Choosing moments to bound the energy of a 12-site piece of the triangular lattice in the Hubbard model

The sites, with one orbital each, lie on a triangular grid:

 1   2   3       4   5   6
   7   8   9  10  11
        12

The 18 nearest-neighbour bonds are 1–2–3, 4–5–6, 7–8–9–10–11, 1–7, 2–7, 2–8, 3–8, 3–9, 4–10, 4–11, 5–11, 8–12 and 9–12. The Hamiltonian is H = −t Σ hᵢⱼ + Σ εᵢnᵢ + U Σ nᵢ↑nᵢ↓, where hᵢⱼ = Σσ (c†ᵢσ cⱼσ + h.c.) hops along a bond. Here t = 1 and U = 12, so energies are in units of t. The site energy εᵢ is 2 on site 9, and 0 elsewhere.

E₀ is the lowest energy of this finite lattice model with 10 electrons. Which of nine families of constraints raise a lower bound on it most cheaply?

Bounds are rounded outwards (lower ones down, upper ones up), and in the table of candidates, shares between 1.5% and 2% are rounded down. Unless stated otherwise, gaps and percentages come from the printed numbers.

The one-electron levels are −3.267, −2.667, −1.339, −0.736, −0.199, 0.425, 0.708, 1, 1.358, 1.710, 1.856 and 3.153, so 10 free electrons close a shell below a gap of 0.624, at a total of −16.42. With the interaction, the best determinant found, which breaks spin symmetry with |n↑ − n↓| up to 0.99, gives E₀ ≤ −4.874, and a Lanczos vector of spin 0 over 627,264 determinants gives E₀ ≤ −6.760. Their difference, 1.886, serves as the correlation energy.

A ground state makes the matrix ⟨A†B⟩ positive semidefinite for A, B in any list of operators, and has ⟨A†(Σnᵢ − 10)⟩ = 0, so the least ⟨H⟩ under these conditions is a lower bound. The first list has 1, cᵢσ, nᵢ, nᵢ↑nᵢ↓, cᵢ↑cᵢ↓, the spins Sᵢ and their adjoints. Averaging over spin rotations and the symmetry (4↔11) leaves 413 unknown moments, and the bound is −16.227. No state has the optimal moments found. They make site 3 empty, single and double with probabilities p₀ = 0.000, p₁ = 1.000 and p₂ = 0.000, for which Cauchy–Schwarz limits √(⟨h₂₃⟩² + ⟨h₃₈⟩² + ⟨h₃₉⟩²) to √(8p₁)(√p₀ + √p₂) = 0.00, yet they have √(1.352² + 0.873² + 0.447²) = 1.67.

At site 3 the equations of motion are
  [c₃↑, H] = −c₂↑ − c₈↑ − c₉↑ + 12n₃↓c₃↑,
  [n₃↓c₃↑, H] = 12n₃↓c₃↑ − (n₃↓c₂↑ − S⁻₃c₂↓ + c†₂↓c₃↑c₃↓) − (n₃↓c₈↑ − S⁻₃c₈↓ + c†₈↓c₃↑c₃↓) − (n₃↓c₉↑ − S⁻₃c₉↓ + c†₉↓c₃↑c₃↓).
They suggest some of these nine candidates, each taken together with adjoints, spin-rotated images and i ↔ j:
- Hubbard operators: nᵢ↓cᵢ↑ on the 12 sites
- bond hops: c†ᵢσ cⱼσ′ on the 18 bonds
- spin-dressed electrons: Sᶻᵢcⱼ↑ + S⁻ᵢcⱼ↓ on the 18 bonds
- charge-dressed electrons: nᵢcⱼ↑ on the 18 bonds
- exchange operators: Sᵢ·Sⱼ on the 18 bonds
- spin twists: Sᵢ×Sⱼ on the 18 bonds
- distant spin dressings: Sᶻᵢcₖ↑ + S⁻ᵢcₖ↓ on the 16 pairs i, k two bonds apart
- distant pairs: cᵢσ cₖσ′ on the 16 pairs i, k two bonds apart
- two-site density matrices: ρ ⪰ 0 on the 18 bonds

Each round tries every candidate left. The table gives the share of the remaining gap that it closes, and in brackets the moments that it adds. Of those that close at least 2% and a third of the round's largest share, the best per added moment is kept. A row ends when its family is kept, and too large means over 3500 moments. Nothing tried in round 5 reaches 2%, so we stop there. Figures for sets whose bounds aren't printed use unrounded values.

candidate | round 1 | round 2 | round 3 | round 4 | round 5
Hubbard operators | 78% (167) | 66% (120)
bond hops | 64% (854) | 54% (823) | 11% (823) | 4% (731) | too large
spin-dressed electrons | 0% (760) | 24% (713) | 52% (961)
charge-dressed electrons | 28% (740) | 17% (693) | 9% (941) | 17% (1559) | too large
exchange operators | 0% (398) | 3% (398) | 1.6% (398) | <0.1% (379) | 0.2% (331)
spin twists | 0% (110) | 11% (110) | 3% (110) | 3% (110) | 0.1% (110)
distant spin dressings | 0% (644) | 10% (644) | 27% (846) | 33% (1480)
distant pairs | 2% (344) | 8% (344) | 1.9% (316) | 8% (316) | 0% (286)
two-site density matrices | 46% (47)

round | added | moments | largest block | seconds for the kept set | E₀ ≥ | gap/correlation energy
1 | two-site density matrices | 460 | 22 | 0.2 | −11.908 | 273%
2 | Hubbard operators | 580 | 22 | 0.3 | −8.494 | 92%
3 | spin-dressed electrons | 1541 | 53 | 2.0 | −7.597 | 44%
4 | distant spin dressings | 3021 | 81 | 11 | −7.320 | 30%

The spin-dressed electrons work together with the two-site density matrices: they raise the bound by under 0.001 in round 1, but by 1.244 in round 2. Once the Hubbard operators are in, the gain from bond hops falls from 2.775 to 0.184. Leaving one family out of the final set multiplies its gap by 1.03 (two-site density matrices), 6.6 (Hubbard operators), 2.3 (spin-dressed electrons) and 1.49 (distant spin dressings).

Here are some uncertified moments of the optima found, beside the symmetry-averaged trial state's. Some spin correlations are left out.

moment | round 1 | round 2 | round 4 | trial state
⟨n₁⟩ | 0.881 | 0.922 | 0.923 | 0.934
⟨n₂⟩ | 0.836 | 0.801 | 0.809 | 0.810
⟨n₃⟩ | 0.879 | 0.864 | 0.852 | 0.879
⟨n₄⟩ | 0.789 | 0.846 | 0.812 | 0.794
⟨n₅⟩ | 0.900 | 0.902 | 0.914 | 0.916
⟨n₁↑n₁↓⟩ | 0.017 | 0.017 | 0.014 | 0.012
⟨n₂↑n₂↓⟩ | 0.026 | 0.024 | 0.020 | 0.019
⟨n₃↑n₃↓⟩ | 0.014 | 0.015 | 0.016 | 0.017
⟨n₄↑n₄↓⟩ | 0.021 | 0.021 | 0.017 | 0.016
⟨n₅↑n₅↓⟩ | 0.038 | 0.025 | 0.022 | 0.021
⟨h₁₂⟩ | 0.864 | 0.633 | 0.515 | 0.298
⟨h₁₇⟩ | 0.828 | 0.673 | 0.592 | 0.621
⟨h₂₃⟩ | 0.880 | 0.692 | 0.626 | 0.517
⟨h₂₇⟩ | 0.814 | 0.662 | 0.624 | 0.634
⟨h₂₈⟩ | 0.816 | 0.654 | 0.513 | 0.587
⟨S₁·S₂⟩ | – | – | −0.153 | 0.088
⟨S₁·S₇⟩ | – | – | −0.366 | −0.471
⟨S₂·S₃⟩ | – | – | −0.182 | −0.221
⟨S₂·S₇⟩ | – | – | −0.189 | −0.273

The mean occupations per one-electron orbital, each rounded on its own, are:

level | round 1 | round 2 | round 4 | trial state
−3.267 | 1.959 | 1.757 | 1.633 | 1.613
−2.667 | 1.984 | 1.664 | 1.575 | 1.552
−1.339 | 1.888 | 1.508 | 1.467 | 1.428
−0.736 | 1.624 | 1.267 | 1.302 | 1.306
−0.199 | 1.337 | 1.107 | 1.107 | 1.083
0.425 | 0.417 | 0.820 | 0.826 | 0.747
0.708 | 0.240 | 0.710 | 0.629 | 0.582
1.000 | 0.363 | 0.506 | 0.415 | 0.351
1.358 | 0.055 | 0.423 | 0.363 | 0.518
1.710 | 0.068 | 0.152 | 0.339 | 0.404
1.856 | 0.051 | 0.071 | 0.239 | 0.288
3.153 | 0.015 | 0.017 | 0.105 | 0.129

With the multipliers checked in interval arithmetic, the families kept give −7.320 ≤ E₀ ≤ −6.760. For other values of U, here is the bracket with the first list and Hubbard operators, and the share of it that one more family closes.

U | −8 | −2 | 1 | 2 | 4 | 8 | 16
E₀ ≤ | −45.001 | −21.759 | −14.336 | −12.635 | −10.226 | −7.840 | −6.160
E₀ ≥ | −46.247 | −22.163 | −14.540 | −13.271 | −11.626 | −9.842 | −8.271
bond hops | 11% | 10% | 17% | 17% | 18% | 16% | 12%
spin-dressed electrons | 17% | 36% | 70% | 64% | 60% | 59% | 60%
charge-dressed electrons | 46% | 39% | 33% | 24% | 20% | 18% | 21%
exchange operators | 0% | 0% | 0% | 0% | 0% | 0% | 0%
spin twists | 0% | 0% | 0% | 0% | 0% | 0% | 0%
distant spin dressings | 4% | 23% | 43% | 28% | 25% | 29% | 32%
distant pairs | 0% | 0% | 0% | 0% | 0% | 0% | 0%
two-site density matrices | 5% | 0.1% | 0.1% | 2% | 7% | 14% | 21%